Ground-space overlaps and the gap of a qutrit chain with a matrix-product ground state

On an infinite chain with the states |0⟩, |1⟩, |2⟩, Ω has amplitudes ⋯A(s₁)A(s₂)⋯, where
A(0) = [[3,1], [0,1]]
A(1) = [[2,−2], [2,0]]
A(2) = [[1,1], [2,0]]
In H = Σhᵢ, each h projects 2 adjacent sites on the kernel of their density matrix in Ω. Bound the bulk gap Δ.

All bounds are rounded outwards (lower ones down, upper ones up). Percentages come from the printed bounds.

The entries of A(s₁)A(s₂) give the 2-site states that occur in Ω:
(1,1): 9|00⟩ + 8|01⟩ + 5|02⟩ + 6|10⟩ − 2|12⟩ + 3|20⟩ + 4|21⟩ + 3|22⟩
(1,2): 4|00⟩ − 6|01⟩ + 3|02⟩ − 4|11⟩ + 2|12⟩ + 2|20⟩ − 2|21⟩ + |22⟩
(2,1): 2|01⟩ + 2|02⟩ + 6|10⟩ + 4|11⟩ + 2|12⟩ + 6|20⟩ + 4|21⟩ + 2|22⟩
(2,2): |00⟩ + 2|10⟩ − 4|11⟩ + 2|12⟩ + 2|20⟩ − 4|21⟩ + 2|22⟩
They span 4 of 9 dimensions. Products of length 2 span all 2×2 matrices and 3 sites have exactly 4 zero-energy states. So on any longer stretch those differ only by their end indices, and Ω is the infinite chain's only one.

Lower bounds. Let εₘ be the least nonzero level of m consecutive terms with open ends. Terms more than 1 apart commute, so their products are ≥ 0, and ‖h‖ ≤ 1. Squaring the block and adding its translates, as Knabe did, then gives Δ ≥ (mεₘ − 1)/(m − 1). Gosset and Mozgunov's weights j(m + 1 − j) on the terms give (35/32)(ε₅ − 1/7) at m = 5. A semidefinite program also finds a γ for which H² − γH splits into positive m-term pieces and positive distant products, so Δ ≥ γ.
m | largest matrix | εₘ ≥ | Knabe | Gosset–Mozgunov | unknowns in the program | γ | seconds
2 | 27 | 0.4374 | none | none | 15 | 0.257 | 0.02
3 | 81 | 0.3785 | 0.0677 | 0.109 | 276 | 0.28094 | 0.1
4 | 243 | 0.3445 | 0.126 | 0.172 | 3003 | 0.281242 | 8
5 | 729 | 0.3252 | 0.1565 | 0.199 | – | not run | 0.4

The transfer map E(X) = ΣA(s)XA(s)ᵀ is [[14,0,0,6], [6,3,−2,1], [6,−2,3,1], [8,0,0,1]] on X₁₁,X₁₂,X₂₁,X₂₂. From (x + 2)(x − 1)(x − 5)(x − 17) = 0 its top eigenvalue is λ = 17, with left eigenvector L = diag(8, 3) and right R = [[32,13], [13,16]]. The next in modulus is 5, so the correlation length is 0.817.

Inner products of n-site ground states are entries of Eⁿ:
E²: [[244,0,0,90], [98,13,−12,38], [98,−12,13,38], [120,0,0,49]]
E³: [[4136,0,0,1554], [1682,63,−62,627], [1682,−62,63,627], [2072,0,0,769]]
E⁴: [[70336,0,0,26370], [28570,313,−312,10720], [28570,−312,313,10720], [35160,0,0,13201]]
They fix δ = ‖G_XY G_YZ − G_XYZ‖, where G projects on the zero-energy states of adjacent stretches X, Y, Z. Following Fannes, Nachtergaele and Werner, cover the chain by blocks XY of m terms, s = |X| = |Z| sites apart. Each is at least εₘ(1 − G), and those projectors add up to an operator with gap at least 1 − 2δ. Averaging over the s placements gives Δ ≥ (s/m)εₘ(1 − 2δ):
2+1+2 sites: δ ≤ 0.571, no bound
2+2+2 sites: δ ≤ 0.135, Δ ≥ (2/3)·0.3785·0.73 ≥ 0.184
3+2+3 sites: δ ≤ 0.136, Δ ≥ (3/4)·0.3445·0.728 ≥ 0.188
3+3+3 sites: δ ≤ 0.0436, Δ ≥ (3/5)·0.3252·0.9128 ≥ 0.178
Nachtergaele's martingale method instead sorts an excitation by the leftmost site Z at which it leaves the ground space. If YZ has n sites and m terms, X is infinite and δ√n < 1, then Δ ≥ εₘ(1 − δ√n)²/m:
∞+2+1 sites: δ ≤ 0.133, δ√3 ≤ 0.231, Δ ≥ 0.4374·0.769²/2 ≥ 0.129
∞+3+1 sites: δ ≤ 0.0419, δ√4 ≤ 0.084, Δ ≥ 0.3785·0.916²/3 ≥ 0.105
∞+4+1 sites: δ ≤ 0.012, δ√5 ≤ 0.027, Δ ≥ 0.3445·0.973²/4 ≥ 0.0815
∞+5+1 sites: δ ≤ 0.00355, δ√6 ≤ 0.009, Δ ≥ 0.3252·0.991²/5 ≥ 0.0638

One site has density matrix [[1552,471,695], [471,544,320], [695,320,488]]/2584. A single mode Σₓe^(ikx)(Oₓ − ⟨O⟩)Ω is orthogonal to Ω, so Δ is at most its energy f/S, where f and S are the Fourier sums over all x of ⟨O₀†HOₓ⟩ and of the connected Cₓ = ⟨O₀†Oₓ⟩. Cₓ and S come from unrounded values:
O | ⟨O⟩ | C₀, C₁, C₂ | f | k | S | Δ ≤
|0⟩⟨0| | 194/323 | 0.240, −0.0156, 0.000264 | 0.2723 + 0.001823 cos k | π | 0.2719 | 0.995
|0⟩⟨1| | 0.182 | 0.177, 0.0789, 0.0235 | 0.1607 + 0.08414 cos k | 0 | 0.4042 | 0.606
|0⟩⟨2| | 0.269 | 0.117, 0.0175, −0.0000971 | 0.1165 + 0.01012 cos k | 0 | 0.1487 | 0.852
|1⟩⟨0| | 0.182 | 0.567, 0.0789, 0.0235 | 0.372 − 0.00381 cos k | 0 | 0.794 | 0.464
|1⟩⟨1| | 4/19 | 60/361, −0.00899, 0.00106 | 0.183 − 0.0305 cos k | 0 | 0.150 | 1.02
|1⟩⟨2| | 40/323 | 0.174, −0.0259, 0.00410 | 0.1481 − 0.04573 cos k | 0 | 0.1298 | 0.789
|2⟩⟨0| | 0.269 | 0.528, 0.0175, −0.0000971 | 0.741 − 0.104 cos k | 0 | 0.560 | 1.14
|2⟩⟨1| | 40/323 | 0.195, −0.0259, 0.00410 | 0.278 − 0.0479 cos k | π | 0.256 | 1.28
|2⟩⟨2| | 61/323 | 0.153, 0.00923, −0.000560 | 0.239 + 0.0111 cos k | 0 | 0.171 | 1.47
Optimizing a plane wave of one tensor that replaces the A's on 1, 2, 3, 4, 5 sites (8, 24, 72, 216, 648 parameters, 2 s) gives Δ ≤ 0.28206, 0.281299, 0.281288, 0.281288, 0.281288 at k = 0.

So 0.281242 ≤ Δ ≤ 0.281288, a width of 0.016% of the upper bound. Overlapping blocks reach 67% of the upper bound, and the martingale method 46%.